Barta's bound for the XXZ model on a 14-site fragment of the triangular lattice

For 14 spins 1/2, H = Σ (−SᵢˣSⱼˣ − SᵢʸSⱼʸ + SᵢᶻSⱼᶻ) over 21 bonds: 1–2, 1–3, 2–3, 3–5, 4–6, 4–7, 5–6, 5–8, 5–9, 6–7, 6–9, 6–10, 7–10, 8–9, 8–11, 9–10, 9–11, 10–12, 12–13, 12–14, 13–14. Bound the lowest energy E with total Sᶻ = 0, and the step from E to the lowest energy with Sᶻ = 1.

Bounds are rounded outwards (lower ones down, upper ones up) unless marked “about”. Errors and the step's range come from the printed bounds.

Every exchange element is −1/2, though the graph has odd loops, so E ≥ min Hψ/ψ for any ψ > 0 on the 3432 configurations with 7 spins down. If a counts antiparallel bonds, ψ = 1 has Hψ/ψ = 5.25 − a. As a is at most 16 and averages 21×2×7×7/(14×13) = 147/13, −10.75 ≤ E ≤ −6.057.

Take ψ = tᵃ with t = 1.28. Exchanging an antiparallel bond's spins adds −½t^(the change in a) to the diagonal energy. The worst configuration at each a:
a | configurations | down spins of the worst | Hψ/ψ
16 | 8 | {1,3,6,7,8,9,12} | −2.75 − ½(1 + 7t⁻¹ + 7t⁻³ + t⁻⁵) ≥ −7.799
15 | 122 | {1,3,4,8,9,10,13} | −2.25 − ½(3 + 12t⁻¹) ≥ −8.438
14 | 364 | {1,3,4,8,9,10,12} | −1.75 − ½(4t + 2 + 8t⁻¹) ≥ −8.435
13 | 564 | {1,2,4,8,9,10,12} | −1.25 − ½(8t + 1 + 4t⁻¹) ≥ −8.433
12 | 692 | {1,3,7,8,10,11,12} | −0.75 − ½(t³ + t² + 7t + 2 + t⁻¹) ≥ −8.489
11 | 598 | {1,3,5,6,9,10,13} | −0.25 − ½(3t³ + 2t² + 3t + 2 + t⁻¹) ≥ −8.345
10 | 388 | {1,3,5,6,9,10,12} | 0.25 − ½(4t³ + 2t² + 3t + 1) ≥ −8.003
9 | 324 | {1,2,8…12} | 0.75 − ½(t⁴ + 4t³ + 4t) ≥ −7.347
8 | 212 | {1,3,5,6,7,9,10} | 1.25 − ½(t⁵ + 3t³ + t² + 2t + 1) ≥ −6.213
7 | 118 | {1,2,4,6,7,10,12} | 1.75 − ½(2t⁵ + t⁴ + 4t) ≥ −5.589
6 | 24 | {3…7,9,10} | 2.25 − ½(t⁵ + 2t³ + t² + 2t) ≥ −3.665
5 | 8 | {1…7} | 2.75 − ½(t⁴ + 4t³) ≥ −2.787
4 | 8 | {4…10} | 3.25 − ½(2t⁵ + t³ + t) ≥ −1.875
3 | 2 | {1,2,3,5,8,9,11} | 3.75 − ½(2t⁵ + t⁴) ≥ −1.029
So E ≥ −8.489. Raising t worsens the row a = 12, and lowering it a = 15. Numerically, those values of a hold 13% and 20% of the true state's weight.

For comparison, H is half the sum of the stars of 2, 3, 4 and 5 bonds around every site, with the minima −(2 + 2)/4, −(3 + 2)/4, −(4 + 2)/4 and −(5 + 2)/4, so E ≥ ½(−6×1 − 4×1.25 − 2×1.5 − 2×1.75) = −8.75.

The eigenvector certifies −7.66542 ≤ E ≤ −7.66541. Barta's and Rayleigh's bounds, each optimized, with parameters counted after symmetry and errors relative to that upper end:
  tᵃ (1 parameter): −8.456 (10%) and −7.419 (3.2%)
  a factor per bond (10 parameters, 0.1 s): −8.100 (5.7%) and −7.607 (0.76%)
  + pairs at distance 2 (20 parameters, 0.2 s): −7.852 (2.4%) and −7.654 (0.15%)
  + all pairs (31 parameters): −7.827 (2.1%) and −7.6604 (0.065%)
Rayleigh's best t is about 1.439, and at its unrounded value Barta's bound is about −10.4.

With 6 spins down, such functions give [−7.753, −7.561]. So by them alone the step lies between −7.753 + 7.6604 = −0.0926 and −7.561 + 7.827 = 0.266, which doesn't even show its sign. That sector's eigenvector certifies [−7.56586, −7.56585], and the two eigenvectors narrow the difference to [0.09955, 0.09957].